Three protons and four neutrons in the 0g9/2 shell with J = 0 and J = 2 pairing: bounds on the lowest I = 5/2, T = 1/2 level

Three protons and four neutrons occupy one j = 9/2 orbit, a finite basis of 20 states, as in the simplest model of ⁸⁷Tc on a ⁸⁰Zr core. In MeV,
H = −n₀ − 0.5 n₂,
where n_J counts the pairs of angular momentum J = 0, …, 9 (isospin 1 for even J, 0 for odd). Bound E, the lowest of the 45 levels with total spin I = 5/2 and isospin T = 1/2.

Bounds are rounded outwards (lower ones down, upper ones up), and the certificate's collected terms down. Gaps and percentages come from the printed numbers.

⟨H⟩ depends only on the mean n_J ≥ 0, so minimizing it under any conditions that every state obeys bounds E from below. There are 7·6/2 = 21 pairs, so E ≥ 21·(−1) = −21. Written as a sum over pairs, T² fixes Y = n₀ + n₂ + n₄ + n₆ + n₈ at T(T + 1)/2 + 3·7·5/8 = 27/2. Likewise I² fixes X = 2 n₁ + 6 n₂ + 12 n₃ + 20 n₄ + 30 n₅ + 42 n₆ + 56 n₇ + 72 n₈ + 90 n₉ at I(I + 1) + 7·5·j(j + 1) = 35/4 + 3465/4 = 875. These sum rules give −10.73, at n₀ = 193/18, n₈ = 25/9 and n₉ = 15/2.

The square of the rank-k multipole operator (k = 2, …, 9) can't be negative. Recoupled into pairs, it is G_k = 7 + 2 Σ R_k(J) n_J ≥ 0, with R_k(J) = −10(−1)^J{9/2 9/2 J; 9/2 9/2 k} (a 6j symbol). The isovector one (k ≥ 1) is G′_k = 21 + 2 (Σ_(J even) − 3 Σ_(J odd)) R_k(J) n_J ≥ 0. The SO(5) quasi-spin Casimir gives n₀ = [(7 − v)(19 − v)/4 + t(t + 1) − 3/4]/10 at seniority v and reduced isospin t. State counting allows (v, t) = (3, 3/2), (3, 1/2), (5, 3/2), (5, 1/2) and (7, 1/2), with n₀ = 19/10, 8/5, 1, 7/10 and 0, so n₀ ≤ 19/10.

Of these 18 inequalities the minimum violates ten. Each step imposes the violated one that raises the bound most. Only the closest runners-up are named, and bounds come from the unrounded minima.
1. G₉ = 7 − (92378 n₀ − 75582 n₁ + 50388 n₂ − 27132 n₃ + 11628 n₄ − 3876 n₅ + 969 n₆ − 171 n₇ + 19 n₈ − n₉)/46189 is −14.4 there. Imposing G₉ ≥ 0 gives E ≥ −6.40, at n₀ ≈ 6.40, n₁ ≈ 3.54, n₈ ≈ 7.10 and n₉ ≈ 3.96. In its place, n₀ ≤ 19/10 would give −6.72, G₃ (which was −13) would give −7.40 and G′₁ (which was −35) would give −7.74.
2. G₃ = 7 − (6006 n₀ + 4550 n₁ + 2093 n₂ − 555 n₃ − 2429 n₄ − 2709 n₅ − 1120 n₆ + 1568 n₇ + 2940 n₈ − 1764 n₉)/3003 is −15.8 there. Imposing G₃ ≥ 0 gives E ≥ −5.00, at n₀ ≈ 4.99, n₁ ≈ 1.93, n₆ ≈ 8.10, n₈ ≈ 0.405 and n₉ ≈ 5.57. In its place, n₀ ≤ 19/10 would give −5.14, G′₉ (which was −9.2) would give −5.25 and G₅ (which was −12) would give −5.40.
3. Imposing n₀ ≤ 19/10 gives E ≥ −4.61, at n₀ = 19/10, n₁ ≈ 1.70, n₂ ≈ 5.40, n₆ ≈ 4.29, n₈ ≈ 1.90 and n₉ ≈ 5.80. In its place, G₅ (which was −6.2) would give −4.75.
4. G′₁ = 21 − (198 n₀ − 570 n₁ + 174 n₂ − 450 n₃ + 118 n₄ − 234 n₅ + 30 n₆ + 78 n₇ − 90 n₈ + 486 n₉)/99 is −10.5 there. Imposing G′₁ ≥ 0 gives E ≥ −4.34, at n₀ = 19/10, n₁ ≈ 1.246, n₂ ≈ 4.873, n₅ ≈ 1.754, n₆ ≈ 3.288, n₈ ≈ 3.439 and n₉ ≈ 4.499. In its place, G′₂ (which was −0.96) would give −4.58.
Now all 18 hold. For a certificate, subtract the conditions with rounded multipliers, collect terms, and give all 21 pairs the lowest coefficient:
H ≥ H − 0.1898 G₉ − 0.112 G₃ − 0.152 (19/10 − n₀) − 0.02515 G′₁ − 0.09944 (Y − 27/2) − 0.003902 (X − 875)
≥ 1.8271 − 0.2936 n₀ − 0.2935 n₁ − 0.2936 n₂ − 0.2934 n₃ − 0.1904 n₄ − 0.2935 n₅ − 0.2935 n₆ − 0.1410 n₇ − 0.2936 n₈ − 0.2936 n₉
≥ 1.8271 − 21·0.2936 ≥ −4.34.
Leaving out one group at a time, the linear program falls to −5.09 without the odd-rank G_k, to −4.61 without the G′_k and to −4.54 without seniority, and can spare the even-rank G_k.

Trial states in this sector bound E from above. One of greatest G₂, with n_J ≈ 0.63, 1.38, 3.47, 0.93, 2.97, 1.29, 1.63, 0.66, 4.79, 3.24, gives E ≤ −2.36. The best I = 5/2, T = 1/2 vector in 1,423 determinants (0.2 s), with n_J ≈ 1.71, 0.65, 2.54, 1.05, 1.98, 1.23, 4.06, 1.29, 3.21, 3.28, gives E ≤ −2.98. The best vector's excess of 1.36 MeV over −4.34 comes from the certificate's terms (multiplier times value in the unrounded state), led by 0.1898·2.00 for G₉ (28%), 0.112·3.36 for G₃ (28%), 0.1032·1.98 for n₄ (15%), 0.1526·1.29 for n₇ (14%) and 0.02515·6.70 for G′₁ (12%).

For O of the form a†a†a† (T1) or a†a†a (T2), the three-body terms of O†O + OO† ≥ 0 cancel, which leaves 49 matrix conditions on the n_J, of size ≤ 10. Step 4 violates 17, above all T2 at rank 11/2 and isospin 1/2. That one implies −64 n₀ + 87 n₁ − 28 n₂ + 146 n₃ + 13 n₄ + 21 n₅ + 16 n₆ + 26 n₇ + 10 n₈ − 24 n₉ ≥ 0, where step 4 has −134, and this cut alone gives −4.34. With all 49, a minimum (uncertified) has n_J ≈ 1.90, 0.85, 3.64, 1.05, 1.57, 0.93, 2.65, 0.62, 3.73, 4.05.
conditions | E ≥ | gap | time
sum rules | −10.73 | 402% | <1 ms
linear program | −4.34 | 70% | 2 ms
+ T1 | −4.34 | 70% | 20 ms
+ T2 | −3.73 | 39% | 60 ms
Gaps to the upper bound are shares of the 1.93 MeV of binding below −1.05, the mean energy of all T = 1/2 states. So −3.73 ≤ E ≤ −2.98 MeV, with the lower bound from the T2 row, whose own certificate isn't printed.

Nearby spins have these numbers of levels, two lower bounds and upper bound.
I | levels | linear program | + T1, T2 | E ≤
1/2 | 15 | −4.33 | −3.65 | −2.53
3/2 | 32 | −4.36 | −3.75 | −2.83
5/2 | 45 | −4.34 | −3.73 | −2.98
7/2 | 55 | −4.31 | −3.70 | −3.33
9/2 | 65 | −4.40 | −3.87 | −3.41
11/2 | 69 | −4.24 | −3.61 | −2.85
13/2 | 71 | −4.19 | −3.56 | −2.99
15/2 | 71 | −4.13 | −3.49 | −2.57
The lowest T = 1/2 level lies at or below −3.41. Run on all 23 possible spins, listed or not, the linear program leaves I ≤ 25/2 for it, the least bound among the rest being −3.20 at I = 27/2. Adding T1 and T2 leaves I ≤ 15/2, the least bound among the rest being −3.39 at I = 17/2.